Heat-bath dynamics of a binary source with two bits of memory

A doubly infinite stationary sequence of bits continues with a 1 after 00, 01, 10 and 11 with probabilities 1/4, 3/4, 3/4 and 2/3. At rate 1 each site is redrawn given all the others. Bound the generator's gap Δ in equilibrium.

All bounds are rounded outwards (lower ones down, upper ones up), and net rates are rounded down. The percentage width comes from the printed bounds, as does the percentage after “at least”, which is rounded down.

Minus the generator is H = Σhᵢ, with projectors hᵢ = 1 − (conditional average over site i). In each context, with a dot for that site, the odds of 0:1 are
27:1 in 00·00
3:1 in 00·01 10·00
3:4 in 00·10 01·00
9:8 in 00·11 11·00
1:12 in 01·01 10·10
9:32 in 01·10
27:64 in 01·11 11·10
1:3 in 10·01
1:8 in 10·11 11·01
81:128 in 11·11

Path coupling gives Δ ≥ κ if a one-site difference between two copies always heals faster, by κ, than it spreads. It spreads to a neighbour at the difference of that neighbour's two flip rates. The worst contexts, one for each net rate:
context | healing rate | spreading rates at offsets −2,−1,1,2 | net
0100·0001 | 1 | 32/91, 35/52, 15/28, 1/2 | −193/182
1000·0001 | 1 | 1/2, 15/28, 15/28, 1/2 | −15/14
0100·0011 | 1 | 32/91, 35/52, 35/52, 64/153 | −1.12
1000·0011 | 1 | 1/2, 15/28, 35/52, 64/153 | −1.13
1100·0011 | 1 | 64/153, 35/52, 35/52, 64/153 | −1.19
So it fails.

H² is H plus anticommutators, and only nearby ones can be negative. They obey {hᵢ,hⱼ} ≥ −c(hᵢ + hⱼ), with c the largest canonical correlation below 1 between the two sites, given the rest. The leading cases at each distance, one for each nonzero value:
context | joint weights | c²
00··00 | [[81,3], [3,4]] | 315²/(84·7·84·7) = 225/784
00··01 | [[27,9], [1,12]] | 315²/(36·13·28·21) = 75/208
00··11 | [[81,72], [27,64]] | 3240²/(153·91·108·136) = 1350/26299
01··10 | [[9,108], [108,256]] | 9360²/(117·364·117·364) = 400/8281
01··11 | [[27,216], [324,512]] | 56160²/(243·836·351·728) = 800/13167
10··01 | [[3,1], [1,12]] | 35²/(4·13·4·13) = 1225/2704
11··11 | [[81,648], [648,1024]] | 336960²/(729·1672·729·1672) = 270400/3538161
00·0·01 | [[27,9], [1,3]] | 72²/(36·4·28·12) = 3/28
01·0·01 | [[3,1], [4,12]] | 32²/(4·16·7·13) = 16/91
01·0·10 | [[3,4], [4,48]] | 128²/(7·52·7·52) = 0.124
01·0·11 | [[9,8], [12,96]] | 768²/(17·108·21·104) = 0.147
10·0·01 | [[3,1], [1,3]] | 8²/(4·4·4·4) = 1/4
10·0·11 | [[9,8], [3,24]] | 192²/(17·27·12·32) = 32/153
11·0·11 | [[9,8], [8,64]] | 512²/(17·72·17·72) = 0.175
So c ≤ 35/52 and 1/2 at distances 1 and 2: H² ≥ (1 − 2Σc)H has coefficient −35/26 and fails.

The transfer matrix on 00, 01, 10, 11 is [[9,3,0,0], [0,0,3,9], [3,9,0,0], [0,0,4,8]]/12. From (3x − 2)(x − 1)(16x² + 4x + 1) = 0 its top eigenvalue is 1, with left vector (4, 4, 4, 9) and right (1, 1, 1, 1). So P(000) = 1/7, P(001) = 1/21, P(010) = 1/21, P(011) = 1/7, P(100) = 1/21, P(101) = 1/7, P(110) = 1/7, P(111) = 2/7.

Upper bounds. A test function Σₓe^(ikx)uₓ gives Δ ≤ f/S, its Dirichlet form over its variance, per site. Below, [w] is 1 where the string w occurs and 0 elsewhere. For u = [000] at k = 0, f sums probability × rate × |change|² over one direction of each move that contributes: 00(1→0)00 1/336 × 27/28 × 9; 00(1→0)01 1/112 × 3/4 × 4; 00(1→0)10 1/84 × 3/7 × 1; 00(1→0)11 1/42 × 9/17 × 1; 10(1→0)00 1/112 × 3/4 × 4; 10(1→0)01 3/112 × 1/4 × 1; 01(1→0)00 1/84 × 3/7 × 1; 11(1→0)00 1/42 × 9/17 × 1. S is the Fourier sum of the covariances at all distances. The best few distinct bounds from each length of string, with k the best multiple of π/2 or π/3 for each u:
u | mean | covariance at distance 0, 1, … | k | S | f | Δ ≤
[0] | 8/21 | 104/441, 20/441, 20/441 | 0 | 1880/3087 | 0.174 | 0.286
[00] | 4/21 | 68/441, 47/441, 125/1764 | 0 | 2444/3087 | 0.1486 | 0.188
[11] | 3/7 | 12/49, 5/49, 1/147 | 0 | 204/343 | 0.432 | 0.727
[000] | 1/7 | 6/49, 17/196, 47/784 | 0 | 449/686 | 0.1215 | 0.186
[101] | 1/7 | 6/49, −1/49, 5/784 | 2π/3 | 0.1465 | 0.1353 | 0.924
[0000] | 3/28 | 75/784, 27/392, 153/3136, 423/12544 | 0 | 0.5327 | 0.1063 | 0.200
Optimizing u on 3, 4, 5, 7, 9 sites (4, 8, 16, 64, 256 parameters, 0.6 s) gives Δ ≤ 0.166, 0.159, 0.158, 0.156, 0.155 at k = 0.

Lower bounds. Let εₘ be the least nonzero level of m consecutive terms with the worst fixed boundary. Terms more than 2 apart commute, so their products are ≥ 0, and ‖h‖ ≤ 1. Squaring the block and adding its translates, as Knabe did, then gives Δ ≥ (mεₘ − 2²)/(m − 2), which no length below makes positive. A semidefinite program also finds a γ for which H² − γH splits into positive m-term pieces and positive distant products, so Δ ≥ γ.
m | largest matrix | εₘ ≥ | that boundary | unknowns in the program | γ | seconds
3 | 8 | 0.3110 | 00…01 | 96 | 0.0742 | 0.09
4 | 16 | 0.2531 | 00…00 | 448 | 0.100 | 0.2
5 | 32 | 0.2114 | 00…00 | 1920 | 0.113 | 3
6 | 64 | 0.1861 | 00…00 | 7936 | 0.125 | 86
7 | 128 | 0.1703 | 00…00 | – | not run | 0.1
8 | 256 | 0.1602 | 00…00 | – | not run | 0.5

So 0.125 ≤ Δ ≤ 0.155, a width of 19% of the upper bound. The level ε₈ exceeds Δ by at least 3.3%.